Certified bond orders and spin correlations of a square antiprism in the Hubbard model

The eight sites have one orbital each, and the 16 bonds are 1–2–…–8, 1–3, 1–7, 1–8, 2–4, 2–8, 3–5, 4–6, 5–7 and 6–8. The Hamiltonian is H = −t Σ hᵢⱼ + U Σ nᵢ↑nᵢ↓, where hᵢⱼ = Σσ (c†ᵢσ cⱼσ + h.c.) hops along a bond. Here t = 1 and U = 1, so energies are in units of t.

Consider the lowest state of this finite lattice model with eight electrons and total spin S = Sᶻ = 0, or the equal mixture if there are several. We bound its expectation values of seven local operators X, such as h₁₃, n₁↑n₁↓ and S₁·S₃. A bond's order is ⟨hᵢⱼ⟩/2.

Bounds are rounded outwards (lower ones down, upper ones up). Ratios and percentages come from the printed numbers.

The one-electron levels are −4, −1.414 (twice), 0, 1.414 (twice) and 2 (twice), so eight free electrons close a shell below a gap of 1.414. A Lanczos vector of spin 0 over 4900 determinants shows that the lowest singlet has ⟨H⟩ ≤ −11.7524, against −11.6568 for the best determinant found, a correlation energy of 0.0956. So that singlet's ⟨X⟩ lies between the least and greatest values over all moments that obey its ceiling on ⟨H⟩, make ⟨A†B⟩ a positive semidefinite matrix, and have ⟨A†Z⟩ = 0 for Z = Σnᵢ − 8 and the total Sᶻ and S⁺. They are also invariant under spin rotations and the 16 permutations of the sites that preserve H. A and B run over 1, cᵢσ, nᵢ, nᵢ↑nᵢ↓, cᵢ↑cᵢ↓ and the spins Sᵢ and the families below, together with adjoints, spin-rotated images and i ↔ j.

level | added | moments | ⟨H⟩ ≥ | room under the ceiling | room/correlation energy | seconds for all X
1 | nᵢ↓cᵢ↑ on the 8 sites | 34 | −11.8633 | 0.1109 | 116% | 0.6
2 | Sᶻᵢcⱼ↑ + S⁻ᵢcⱼ↓ on the 16 bonds; Sᶻᵢcₖ↑ + S⁻ᵢcₖ↓ on the 12 pairs i, k two bonds apart | 154 | −11.7611 | 0.0087 | 9.1% | 3.7
3 | c†c and cc on all 28 pairs (the D, Q and G conditions); nᵢcⱼ↑ on the 16 bonds; c†ⱼ↓cᵢ↑cᵢ↓ on the 16 bonds | 436 | −11.7551 | 0.0027 | 2.8% | 25
4 | stationarity conditions, ⟨[H, A†B]⟩ = 0, true of any eigenstate, for A and B of the form cᵢ↑ or nᵢ↓cᵢ↑ | 436 | −11.7551 | 0.0027 | 2.8% | 20

Each end of each interval on ⟨X⟩ has its own verified certificate.

X | free electrons | level 1 | level 2 | level 3 | level 4 | symmetry-averaged trial state
h₁₂ | 0.707 | [0.670, 0.752] | [0.698, 0.710] | [0.7014, 0.7063] | [0.7025, 0.7054] | 0.7041
h₁₃ | 1.000 | [0.893, 1.000] | [0.979, 0.996] | [0.9866, 0.9941] | [0.9885, 0.9923] | 0.9913
h₁₃ − h₁₂ | 0.293 | [0.144, 0.323] | [0.271, 0.294] | [0.2815, 0.2911] | [0.2834, 0.2893] | 0.2872
n₁↑n₁↓ | 0.250 | [0.164, 0.237] | [0.216, 0.232] | [0.2213, 0.2295] | [0.2241, 0.2271] | 0.2263
S₁·S₂ | −0.047 | [−0.51, 0.36] | [−0.056, −0.040] | [−0.0510, −0.0442] | [−0.0505, −0.0447] | −0.0475
S₁·S₃ | −0.094 | [−0.51, 0.51] | [−0.116, −0.099] | [−0.1107, −0.1019] | [−0.1096, −0.1032] | −0.1060
S₁·S₅ | 0.000 | [−0.51, 0.51] | [−0.010, 0.018] | [−0.0018, 0.0117] | [−0.0017, 0.0117] | 0.0054

Level 1 proves that ⟨h₁₃⟩ > ⟨h₁₂⟩ and that the interaction lowers ⟨n₁↑n₁↓⟩. Level 2 proves that the interaction lowers ⟨S₁·S₃⟩. No level proves that the spins on sites 1 and 5 are ferromagnetically correlated, as in the trial state. Subtracting level 4's intervals of h₁₃ and h₁₂ would give [0.2831, 0.2898], 1.14 times as wide as bounding the difference itself.

A worse trial state raises the ceiling. At level 3 the interval for h₁₂ then grows like this:

ceiling raised by | room | interval | width/√room
0 | 0.0027 | [0.7014, 0.7063] | 0.094
0.003 | 0.0057 | [0.7000, 0.7074] | 0.098
0.008 | 0.0107 | [0.6983, 0.7087] | 0.10
0.04 | 0.0427 | [0.6903, 0.7150] | 0.12

From the first row to the third, the width goes as the room to the power 0.55, near the ½ expected if the least energy at fixed ⟨X⟩ is quadratic in ⟨X⟩.